Local energies for two electrons on a strip of three triangles

The bonds ⟨ij⟩ are 1–2, 1–3, 2–3, 2–4, 3–4, 3–5, 4–5. An up and a down electron hop with amplitude −t, and have energy U on the same site and V on bonded sites. Enclose the lowest eigenvalue E₀ for
  (a) t = 3 on 1–3, 2–4, 3–5 and 1 elsewhere; U = 12; V = 1
  (b) t = 1 on 1–3, 2–4, 3–5 and 3 elsewhere; U = 3; V = −1
  (c) t = 2; U = 3; V = 1

Bounds are rounded outwards (lower ones down, upper ones up). Percentages come from the rounded numbers as printed.

(a) Let ψ depend on the particles' sites, in the order named. No off-diagonal element is positive, so by Perron–Frobenius some ground state is nonnegative and has every symmetry. Up to the site permutation (1 5)(2 4), and exchanging the electrons, the amplitudes (with their weights) are ψ₁ on [1,1] (2), ψ₂ on [1,2] (4), ψ₃ on [1,3] (4), ψ₄ on [1,4] (4), ψ₅ on [1,5] (2), ψ₆ on [2,2] (2), ψ₇ on [2,3] (4), ψ₈ on [2,4] (2), ψ₉ on [3,3] (1). The weight w counts the configurations that share an amplitude. H is symmetric for the squared norm Σ wψ², and ⟨H⟩ = Σ wψ(Hψ)/Σ wψ². On the amplitudes, H acts as
  (Hψ)₁ = 12ψ₁ − 2ψ₂ − 6ψ₃
  (Hψ)₂ = −ψ₁ + ψ₂ − ψ₃ − 3ψ₄ − ψ₆ − 3ψ₇
  (Hψ)₃ = −3ψ₁ − ψ₂ + ψ₃ − ψ₄ − 3ψ₅ − ψ₇ − 3ψ₉
  (Hψ)₄ = −3ψ₂ − ψ₃ − ψ₅ − 3ψ₇ − ψ₈
  (Hψ)₅ = −6ψ₃ − 2ψ₄
  (Hψ)₆ = −2ψ₂ + 12ψ₆ − 2ψ₇ − 6ψ₈
  (Hψ)₇ = −3ψ₂ − ψ₃ − 3ψ₄ − ψ₆ − 2ψ₇ − ψ₈ − ψ₉
  (Hψ)₈ = −2ψ₄ − 6ψ₆ − 2ψ₇ + ψ₈
  (Hψ)₉ = −12ψ₃ − 4ψ₇ + 12ψ₉
The row sums are 4, −8, −11, −9, −8, 2, −12, −9, −4, so E₀ ≥ −12 (Gershgorin).

For any positive ψ, the lowest level is a weighted average of the entry-by-entry ratios Hψ/ψ, as the overlap of ψ with that nonnegative ground state shows. So the least ratio is a lower bound (Barta), while ⟨H⟩ is an upper bound. ψ = (2, 5, 5, 5, 5, 3, 6, 4, 4) gives Hψ = (−16, −38, −44, −47, −40, −10, −58, −36, −36), with ratios of about −8, −7.6, −8.8, −9.4, −8, −3.33, −9.67, −9, −9. The least gives E₀ ≥ −29/3 ≥ −9.6667, and ⟨H⟩ = (−64 − 760 − 880 − 940 − 400 − 60 − 1392 − 288 − 144)/(8 + 100 + 100 + 100 + 50 + 18 + 144 + 32 + 16) = −616/71 ≤ −8.6760.

ψ = (6, 14, 15, 16, 14, 7, 20, 12, 13) gives Hψ = (−46, −122, −134, −143, −122, −56, −177, −102, −104), with ratios of about −7.67, −8.71, −8.93, −8.94, −8.71, −8, −8.85, −8.5, −8. The least gives E₀ ≥ −143/16 = −8.9375, and ⟨H⟩ = (−552 − 6832 − 8040 − 9152 − 3416 − 784 − 14160 − 2448 − 1352)/(72 + 784 + 900 + 1024 + 392 + 98 + 1600 + 288 + 169) ≤ −8.7734.

Hence −8.9375 ≤ E₀ ≤ −8.7734, a gap of 1.9% of the trial energy's depth below the best unsymmetrized configuration (at 0). Numerically (uncertified) E₀ ≈ −8.7772, so the lower bound has 98% of the slack.

(b) Now
  (Hψ)₁ = 3ψ₁ − 6ψ₂ − 2ψ₃
  (Hψ)₂ = −3ψ₁ − ψ₂ − 3ψ₃ − ψ₄ − 3ψ₆ − ψ₇
  (Hψ)₃ = −ψ₁ − 3ψ₂ − ψ₃ − 3ψ₄ − ψ₅ − 3ψ₇ − ψ₉
  (Hψ)₄ = −ψ₂ − 3ψ₃ − 3ψ₅ − ψ₇ − 3ψ₈
  (Hψ)₅ = −2ψ₃ − 6ψ₄
  (Hψ)₆ = −6ψ₂ + 3ψ₆ − 6ψ₇ − 2ψ₈
  (Hψ)₇ = −ψ₂ − 3ψ₃ − ψ₄ − 3ψ₆ − 2ψ₇ − 3ψ₈ − 3ψ₉
  (Hψ)₈ = −6ψ₄ − 2ψ₆ − 6ψ₇ − ψ₈
  (Hψ)₉ = −4ψ₃ − 12ψ₇ + 3ψ₉
The row sums are −5, −12, −13, −11, −8, −11, −16, −15, −13, so E₀ ≥ −16.

ψ = (2, 3, 3, 3, 2, 3, 4, 4, 4) gives Hψ = (−18, −34, −41, −34, −24, −41, −56, −52, −48), with ratios of about −9, −11.33, −13.67, −11.33, −12, −13.67, −14, −13, −12. The least gives E₀ ≥ −14, and ⟨H⟩ = (−72 − 408 − 492 − 408 − 96 − 246 − 896 − 416 − 192)/(8 + 36 + 36 + 36 + 8 + 18 + 64 + 32 + 16) = −1613/127 ≤ −12.7007.

ψ = (6, 11, 13, 11, 7, 14, 19, 18, 18) gives Hψ = (−74, −140, −167, −144, −92, −174, −249, −226, −226), with ratios of about −12.33, −12.73, −12.85, −13.09, −13.14, −12.43, −13.11, −12.56, −12.56. The least gives E₀ ≥ −92/7 ≥ −13.1429, and ⟨H⟩ = (−888 − 6160 − 8684 − 6336 − 1288 − 4872 − 18924 − 8136 − 4068)/(72 + 484 + 676 + 484 + 98 + 392 + 1444 + 648 + 324) ≤ −12.8420.

Hence −13.1429 ≤ E₀ ≤ −12.8420, a gap of 2.5% of the trial energy's depth below the best unsymmetrized configuration (at −1). Numerically E₀ ≈ −12.8463, so the lower bound has 99% of the slack.

(c) Now
  (Hψ)₁ = 3ψ₁ − 4ψ₂ − 4ψ₃
  (Hψ)₂ = −2ψ₁ + ψ₂ − 2ψ₃ − 2ψ₄ − 2ψ₆ − 2ψ₇
  (Hψ)₃ = −2ψ₁ − 2ψ₂ + ψ₃ − 2ψ₄ − 2ψ₅ − 2ψ₇ − 2ψ₉
  (Hψ)₄ = −2ψ₂ − 2ψ₃ − 2ψ₅ − 2ψ₇ − 2ψ₈
  (Hψ)₅ = −4ψ₃ − 4ψ₄
  (Hψ)₆ = −4ψ₂ + 3ψ₆ − 4ψ₇ − 4ψ₈
  (Hψ)₇ = −2ψ₂ − 2ψ₃ − 2ψ₄ − 2ψ₆ − ψ₇ − 2ψ₈ − 2ψ₉
  (Hψ)₈ = −4ψ₄ − 4ψ₆ − 4ψ₇ + ψ₈
  (Hψ)₉ = −8ψ₃ − 8ψ₇ + 3ψ₉
The row sums are −5, −9, −11, −10, −8, −9, −13, −11, −13, so E₀ ≥ −13.

ψ = (3, 4, 4, 4, 3, 4, 5, 5, 5) gives Hψ = (−23, −36, −44, −42, −32, −44, −57, −47, −57), with ratios of about −7.67, −9, −11, −10.5, −10.67, −11, −11.4, −9.4, −11.4. The least gives E₀ ≥ −57/5 = −11.4, and ⟨H⟩ = (−138 − 576 − 704 − 672 − 192 − 352 − 1140 − 470 − 285)/(18 + 64 + 64 + 64 + 18 + 32 + 100 + 50 + 25) = −4529/435 ≤ −10.4114.

ψ = (8, 12, 15, 14, 11, 14, 19, 17, 20) gives Hψ = (−84, −128, −153, −148, −116, −150, −203, −171, −212), with ratios of about −10.5, −10.67, −10.2, −10.57, −10.55, −10.71, −10.68, −10.06, −10.6. The least gives E₀ ≥ −75/7 ≥ −10.7143, and ⟨H⟩ = (−1344 − 6144 − 9180 − 8288 − 2552 − 4200 − 15428 − 5814 − 4240)/(128 + 576 + 900 + 784 + 242 + 392 + 1444 + 578 + 400) ≤ −10.5051.

Hence −10.7143 ≤ E₀ ≤ −10.5051, a gap of 2.0% of the trial energy's depth below the best unsymmetrized configuration (at 0). Numerically E₀ ≈ −10.5088, so the lower bound has 98% of the slack.